BN¹¹⁺ at a bond length of 8, lowest δ state: a moment bootstrap for the energy, and which identities to add

An electron moves around two fixed nuclei on the z axis: A, of charge 7, at z = −4, and B, of charge 5, at z = 4. Its distances are a from A and b from B. E is the lowest level with angular momentum 2 about the z axis. In atomic units, without the constant Coulomb energy between A and B,
  H = −∇²/2 + V, with V = −7/a − 5/b.
A large variational calculation gives E ≈ −3.34178 (computed), and the continuum for this symmetry starts at 0. The task is to prove a lower bound without a basis set.

Use the prolate spheroidal coordinates λ = (a + b)/8 and μ = (a − b)/8, and let p = λ² − μ², so that λ ≥ 1, −1 ≤ μ ≤ 1 and V = μ/(2p) − 3λ/p. The lowest state is unique and has no nodes beyond those that its symmetry forces, so it is χ times a function of λ and μ, where χ = (x + iy)². As ∇²χ = 0, ∇²(χf) = χΔf, where Δf = ∇²f + 2∇χ·∇f/χ. Then
  |∇λ|² = (λ² − 1)/(16p), |∇μ|² = (1 − μ²)/(16p), ∇λ·∇μ = 0, Δλ = 3λ/(8p), Δμ = −3μ/(8p).

Let ψ be the lowest state, ⟨X⟩ the mean of X with weight |ψ|², and g = ∇ ln(ψ/χ). For any function f, ⟨f(H − E)⟩ = 0, which after integrating by parts reads
  ⟨f|g|²/2 + f(V − E) − Δf/4⟩ = 0.
For any vector field Y, integrating by parts gives
  ⟨Y·g + div Y/2⟩ = 0,
where div includes the weight |χ|², so that div(h∇v) = ∇h·∇v + hΔv. Here Y and ∇f must stay bounded near the charges, have no jumps, and grow at most like a power, so that no boundary term is left. The bootstrap keeps a few of these identities, forgets that they come from a wave function, and allows any probability distribution of the configuration and of g that satisfies them. The bound is the lowest energy of any allowed distribution. An identity that this distribution already satisfies can't improve it alone. One that it violates may not either, if other distributions tie with it. To prove a bound, add the identities with multipliers, so that f and Y become sums. Completing the square in g gives
  ⟨f(V − E) − Δf/4 + div Y/2 − |Y|²/(2f)⟩ ≤ 0, provided that f ≥ 0.
So if the function in these brackets is nowhere negative with E₀ in place of E, then (E − E₀)⟨f⟩ ≥ 0, and E ≥ E₀. “Proved” means that this was verified rigorously for all configurations by Bernstein subdivision. Proved bounds are rounded down, and the gaps and their percentages come from the bounds and E as printed. Limits are for ε → 0⁺, and a vanishing probability can still add to a mean that is large there. The distributions are rounded, so they meet even the kept identities only to within about 3% of their terms.

Each round scans a list of 28 simple identities for single additions, taking each f with its matching Y. It also looks for groups, by adding all the identities up to some degree and, if they gain, dropping the least useful in turn. It sets aside additions that gain too little, are numerically doubtful, or would bring more than 6 new identities or 17 in all. Of the rest it keeps the one with the largest estimate of ln(old gap/new gap)/(n + 1), even if another has a better bound. Here n is the number of identities added, and the gap is to the computed E. Any other additions shown are picked afterwards, and only if their bounds are worse and don't nearly tie. The tests on the distributions also come afterwards, and play no part in the choice.

Start with (1) and (2):
  (1) f = 1: ⟨|g|²⟩/2 + ⟨μ/p⟩/2 − 3⟨λ/p⟩ − E = 0.
  (2) Y = ∇λ: ⟨∇λ·g⟩ + 3⟨λ/p⟩/16 = 0.
With f = 1 and Y = 18.7∇λ, E ≥ −11 is proved, which leaves a gap of 7.7 to the computed E.
The allowed distribution with the lowest energy is about this one (computed), which no wave function has:
  probability 1 at λ = 1/ε + 1, μ = 0 (far away, in the midplane), with g = −18.7∇λ
  probability 12ε at λ = 1, μ = ε − 1 (at A), with g = −18.7∇λ

Round 1. Some of the candidate identities, tested on this distribution with E = −11:
  (3) f = μ: ⟨μ|g|²⟩/2 + 3⟨μ/p⟩/32 − 3⟨λμ/p⟩ + ⟨μ²/p⟩/2 − E⟨μ⟩ = 0.
    Here the left side is 0 − 0.6 + 18.0 + 3.0 + 0 ≈ 20.4.
  (4) Y = μ∇λ: ⟨μ∇λ·g⟩ + 3⟨λμ/p⟩/16 = 0.
    Here the left side is 0 − 1.13 ≈ −1.13.
  (5) Y = μ∇μ: ⟨μ∇μ·g⟩ + ⟨1/p⟩/32 − 7⟨μ²/p⟩/32 = 0.
    Here the left side is 0 + 0.19 − 1.31 ≈ −1.12.
  (6) Y = λ∇μ: ⟨λ∇μ·g⟩ − 3⟨λμ/p⟩/16 = 0.
    Here the left side is 0 + 1.13 ≈ 1.13.
  (7) Y = ∇μ: ⟨∇μ·g⟩ − 3⟨μ/p⟩/16 = 0.
    Here the left side is 0 + 1.13 ≈ 1.13.
Adding identities to those kept so far would give (computed):
  (3) and (4): E ≥ −10.6
  (5): E ≥ −3.5
  (6): E ≥ −8.2
  (7): E ≥ −8.0
Keep (5). With f = 1 and Y = 9.8∇λ − 10.3μ∇μ, E ≥ −3.484 is proved, which leaves a gap of 0.14.
The allowed distribution with the lowest energy is about this one (computed), which no wave function has:
  probability 1 at λ = 1.165, μ = −0.85 (1.3 from A), with g = −9.8∇λ − 8.76∇μ

Round 2. Some of the candidate identities, tested on this distribution with E = −3.484:
  (4) as above.
    Here the left side is 0.293 − 0.293 ≈ 0.000.
  (7) as above.
    Here the left side is −0.239 + 0.251 ≈ 0.012.
  (3) as above.
    Here the left side is −2.33 − 0.13 + 4.68 + 0.57 − 2.96 ≈ −0.17.
  (6) as above.
    Here the left side is −0.279 + 0.293 ≈ 0.014.
Adding identities to those kept so far would give (computed):
  (4): no gain (meaning under about 1% of what is left to gain)
  (7): E ≥ −3.433
  (3), (4) and (7): E ≥ −3.353
  (6): E ≥ −3.438
Keep (3), (4) and (7). Leaving one of them out would give, for example (computed):
  (3) and (7) alone: E ≥ −3.433
  (4) and (7) alone: E ≥ −3.433
With f = 1 − 0.935μ and Y = (9.52 − 8.9μ)∇λ + (7.3 − 10.16μ)∇μ, E ≥ −3.3534 is proved, which leaves a gap of 0.012.
The allowed distribution with the lowest energy is about this one (computed), which no wave function has:
  probability 0.91 at λ = 1.17, μ = −0.85 (1.3 from A), with g = −9.52∇λ − 8.88∇μ
  probability 0.09 at λ = 1.17, μ = 0.83 (1.4 from B), with g = −9.52∇λ + 5.06∇μ

Round 3. Some of the candidate identities, tested on this distribution with E = −3.3534:
  (8) f = λ: ⟨λ|g|²⟩/2 − 3⟨λ/p⟩/32 − 3⟨λ²/p⟩ + ⟨λμ/p⟩/2 − E⟨λ⟩ = 0.
    Here the left side is 3.05 − 0.17 − 6.32 − 0.64 + 3.92 ≈ −0.16.
  (6) as above.
    Here the left side is −0.238 + 0.238 ≈ 0.000.
  (9) Y = μ²∇μ: ⟨μ²∇μ·g⟩ + ⟨μ/p⟩/16 − ⟨μ³/p⟩/4 = 0.
    Here the left side is −0.148 − 0.068 + 0.197 ≈ −0.019.
  (10) f = λ²: ⟨λ²|g|²⟩/2 + ⟨1/p⟩/32 − 7⟨λ²/p⟩/32 − 3⟨λ³/p⟩ + ⟨λ²μ/p⟩/2 − E⟨λ²⟩ = 0.
    Here the left side is 3.57 + 0.05 − 0.46 − 7.40 − 0.74 + 4.59 ≈ −0.39.
  (11) Y = λ∇λ: ⟨λ∇λ·g⟩ + 7⟨λ²/p⟩/32 − ⟨1/p⟩/32 = 0.
    Here the left side is −0.396 + 0.461 − 0.048 ≈ 0.017.
  (12) f = λμ: ⟨λμ|g|²⟩/2 + ⟨λμ²/p⟩/2 − 3⟨λ²μ/p⟩ − E⟨λμ⟩ = 0.
    Here the left side is −2.25 + 0.65 + 4.46 − 2.74 ≈ 0.12.
  (13) Y = λμ∇λ: ⟨λμ∇λ·g⟩ + 7⟨λ²μ/p⟩/32 − ⟨μ/p⟩/32 = 0.
    Here the left side is 0.279 − 0.325 + 0.034 ≈ −0.012.
  (14) f = μ²: ⟨μ²|g|²⟩/2 − ⟨1/p⟩/32 + 7⟨μ²/p⟩/32 − 3⟨λμ²/p⟩ + ⟨μ³/p⟩/2 − E⟨μ²⟩ = 0.
    Here the left side is 1.88 − 0.05 + 0.24 − 3.89 − 0.39 + 2.41 ≈ 0.20.
  (15) Y = μ²∇λ: ⟨μ²∇λ·g⟩ + 3⟨λμ²/p⟩/16 = 0.
    Here the left side is −0.243 + 0.243 ≈ 0.000.
Adding identities to those kept so far would give (computed):
  (6), (8), (9) and (10): E ≥ −3.3437
  (8) and (11): E ≥ −3.3526
  (12) and (13): no gain
  (14) and (15): E ≥ −3.3505
Keep (6), (8), (9) and (10). Leaving one of them out would give, for example (computed):
  (6), (8) and (9) alone: E ≥ −3.3504
  (6), (8) and (10) alone: E ≥ −3.3493
With f = 1 − 0.148λ − 0.7136μ + 0.035λ² and Y = (8.2125 − 6.9μ)∇λ + (6.88 − 0.49λ − 8.55μ − 0.57μ²)∇μ, E ≥ −3.34375 is proved, which leaves a gap of 0.0020.
The allowed distribution with the lowest energy is about this one (computed), which no wave function has:
  probability 0.855 at λ = 1.165, μ = −0.8 (1.5 from A), with g = −9.5∇λ − 8.84∇μ
  probability 0.12 at λ = 1.39, μ = −1 (on the axis, 1.6 from A), with g = −9.59∇λ − 9∇μ
  probability 0.012 at λ = 1.27, μ = −0.8 (1.9 from A), with g = −9.54∇λ − 8.85∇μ
  probability 0.006 at λ = 2.13, μ = 0.85 (5.1 from B), with g = −9.91∇λ + 7.78∇μ
  probability 0.004 at λ = 1.01, μ = −1 (on the axis, 0.040 from A), with g = −9.45∇λ − 8.98∇μ
  probability 0.003 at λ = 1, μ = 0.85 (between A and B, 0.60 from B), with g = −8.37∇λ + 4.6∇μ

Round 4. Some of the candidate identities, tested on this distribution with E = −3.34375:
  (16) Y = λ²∇μ: ⟨λ²∇μ·g⟩ − 3⟨λ²μ/p⟩/16 = 0.
    Here the left side is −0.324 + 0.328 ≈ 0.004.
  (11) as above.
    Here the left side is −0.410 + 0.461 − 0.048 ≈ 0.003.
  (17) Y = μ³∇μ: ⟨μ³∇μ·g⟩ + 3⟨μ²/p⟩/32 − 9⟨μ⁴/p⟩/32 = 0.
    Here the left side is 0.123 + 0.104 − 0.233 ≈ −0.006.
Adding identities to those kept so far would give (computed):
  (16): E ≥ −3.34368
  (11): E ≥ −3.34368
  (17): E ≥ −3.34231
Keep (17). With f = 1 − 0.104λ − 0.1912μ + 0.024λ² and Y = (8.662 − 1.81μ)∇λ + (7.25 − 0.44λ − 5.3827μ − 3.24μ² − 1.2μ³)∇μ, E ≥ −3.34233 is proved, which leaves a gap of 0.00055.
The allowed distribution with the lowest energy is left out, because once rounded it would make an addition that gains look useless.

Round 5. Adding identities to those kept so far would give (computed):
  (14) and (15): E ≥ −3.34198
  (11): E ≥ −3.34231
Keep (14) and (15). Leaving one of them out would give, for example (computed):
  (15) alone: E ≥ −3.34222
  (14) alone: E ≥ −3.34224
With f = 1 − 0.1052λ − 0.4384μ + 0.024λ² − 0.26μ² and Y = (8.75316 − 4.23μ − 2.7μ²)∇λ + (7.875 − 0.79λ − 6.4763μ − 3.73μ² − 0.38μ³)∇μ, E ≥ −3.342 is proved, which leaves a gap of 0.00022.
The allowed distribution with the lowest energy is about this one (computed), which no wave function has:
  probability 0.36 at λ = 1.333, μ = −0.86 (1.9 from A), with g = −9.56∇λ − 9.08∇μ
  probability 0.32 at λ = 1.126, μ = −0.7 (1.7 from A), with g = −9.52∇λ − 9∇μ
  probability 0.32 at λ = 1.107, μ = −0.91 (0.79 from A), with g = −9.45∇λ − 9.2∇μ

Round 6. Some of the candidate identities, tested on this distribution with E = −3.342:
  (11) as above.
    Here the left side is −0.407 + 0.465 − 0.049 ≈ 0.009.
  (16) as above.
    Here the left side is −0.338 + 0.336 ≈ −0.002.
  (13) as above.
    Here the left side is 0.344 − 0.392 + 0.041 ≈ −0.007.
  (12) as above.
    Here the left side is −2.69 + 0.65 + 5.38 − 3.30 ≈ 0.04.
Adding identities to those kept so far would give (computed):
  (11): E ≥ −3.341941
  (16): E ≥ −3.341965
  (13) and (16): E ≥ −3.341892
  (12) and (13): E ≥ −3.341958
  (13): E ≥ −3.341969
Keep (13) and (16). With f = 1 − 0.0878λ − 0.51899μ + 0.025λ² − 0.315μ² and Y = (8.85498 − 4.65μ − 0.25λμ − 3μ²)∇λ + (8.18 − 1.452λ − 6.96822μ + 0.5λ² − 3.81μ² − 0.2μ³)∇μ, E ≥ −3.341896 is proved, which leaves a gap of 0.00012.
One more round was tried, but did not end in a better proved bound.

With 15 identities, the gap is 0.0015% of the first one, and 0.0035% of the binding energy.